Free energy of a spin-3/2 Heisenberg cluster of five sites

Quantum spins a, b, c, d, e of size 3/2 have H = ΣJ S·S′ = a·b + b·c + b·d + b·e + c·d + c·e. With ħ and Boltzmann's constant 1, bound F = −T ln Z at T = 3.

Bounds are rounded outwards (lower ones down, upper ones up), and the gaps between them come from the printed numbers.

There are 4⁵ = 1024 states. With X = S(S + 1) = 15/4, the means mₙ of Hⁿ over them are m₁ = 0, m₂ = ΣJ²XX′/3 = (6×(15/4)²)/3 = 225/8 and, with two triangles, bcd and bce, m₃ = (2/3)ΣΠ(JX) − ΣJ³XX′/6 = (2/3)(2×3375/64) − (675/8)/6 = 225/4. Exact integer traces give the next ones as 69135/32, 666975/64, 7832955/32, 113038485/64.

Adding angular momenta, b·(a + e) ≥ −6, (b·c + b·d + c·d) ≥ −21/4 and c·e ≥ −15/4, so H ≥ −15. Parallel spins give the ceiling 27/2.

Z/1024 is the mean over the spectrum of φ(x) = exp(−(1/3)x), whose derivatives alternate in sign. A Gauss, Radau or Lobatto rule replaces the spectrum by a few weighted nodes with the same first K moments. It fixes none, one or both of those two ends as nodes, and the others are the roots of an orthogonal polynomial. By Hermite's remainder it overestimates Z if it has a node at −15, and otherwise underestimates it.
K = 2: Radau gives (1/9) φ(−15) + (8/9) φ(15/8) ≈ 16.49 + 0.48, so F ≥ −29.289.
   Radau gives (162/187) φ(−25/12) + (25/187) φ(27/2) ≈ 1.735 + 0.001, so F ≤ −22.449.
K = 3: Lobatto gives (339/6802) φ(−15) + 0.8589 φ(−35/62) + 0.09129 φ(27/2) ≈ 7.397 + 1.037 + 0.001, so F ≥ −27.192.
   Gauss, from the roots of 8x² − 16x − 225, gives 0.5926 φ((4 − √466)/4) + 0.4074 φ((4 + √466)/4) ≈ 2.566 + 0.048, so F ≤ −23.677.
K = 4: Radau, from the roots of 7260x² − 35972x − 163965, gives 0.02002 φ(−15) + 0.68848 φ(−2.8819) + 0.2915 φ(7.837) ≈ 2.9712 + 1.7992 + 0.0214, so F ≥ −25.496.
   Radau, from the roots of 3390x² + 9309x − 61825, gives 0.4039 φ(−5.859) + 0.5469 φ(3.113) + 0.04917 φ(27/2) ≈ 2.847 + 0.194 + 0.001, so F ≤ −24.131.
K = 5: Lobatto, from the roots of 2694192x² + 256902x − 53166661, gives 0.0093555 φ(−15) + 0.51478 φ(−4.4902) + 0.4363 φ(4.395) + 0.03959 φ(27/2) ≈ 1.3885 + 2.2996 + 0.1008 + 0.0004, so F ≥ −24.791.
   Gauss, from the roots of x³ − 3.5948x² − 69.627x + 44.854, gives 0.25959 φ(−7.1006) + 0.5944 φ(0.6274) + 0.1460 φ(10.07) ≈ 2.7682 + 0.4822 + 0.0051, so F ≤ −24.335.
K = 6: Radau, from the roots of x³ − 7.060x² − 52.46x + 123.1, gives 0.0047363 φ(−15) + 0.36940 φ(−5.759) + 0.51713 φ(1.970) + 0.10873 φ(10.85) ≈ 0.703 + 2.519 + 0.268 + 0.003, so F ≥ −24.547.
   Radau, from the roots of x³ + 3.0075x² − 51.497x − 75.555, gives 0.15894 φ(−8.1759) + 0.5554 φ(−1.406) + 0.2565 φ(6.574) + 0.02917 φ(27/2) ≈ 2.426 + 0.887 + 0.029 + 0.0003, so F ≤ −24.414.

Twenty traces took 0.4 s. Gaps are relative to −T ln 1024 − F, which is 3.65 at the last row's midpoint, and K = 11 is skipped.
K | F ≥ | F ≤ | gap
6 | −24.547 | −24.414 | 3.6%
7 | −24.471 | −24.437 | 0.93%
8 | −24.4531 | −24.4451 | 0.22%
9 | −24.4484 | −24.4467 | 0.047%
10 | −24.44754 | −24.44720 | 0.0093%
12 | −24.4472975 | −24.4472883 | 0.00025%
13 | −24.4472915 | −24.4472902 | 3.6×10⁻⁵%
For the lower bound at K = 6, the bond-by-bond floor −45/2 gives −24.791, and the floor −12.01 from a certified diagonalization gives −24.493.

The susceptibility has χT = tr M²e^(−H/T)/Z, with M = ΣSᶻ. The same rules bound that trace, on the spectrum weighted by M², and it is divided by the opposite bound on Z. The mean of M² over all states is ΣX/3 = 25/4, that of M²H is (2/9)ΣJXX′ = 75/4, and higher powers of H give 8075/32, 15585/8, 3294425/128, 68085135/256. With K = 12:
T | F ≥ | F ≤ | χT ≥ | χT ≤
12 | −84.282 | −84.281 | 4.943 | 4.944
6 | −43.659 | −43.658 | 4.073 | 4.074
3 | −24.448 | −24.447 | 3.109 | 3.110
3/2 | −16.271 | −16.264 | 2.32 | 2.35
3/4 | −13.81 | −13.37 | 0.96 | 3.88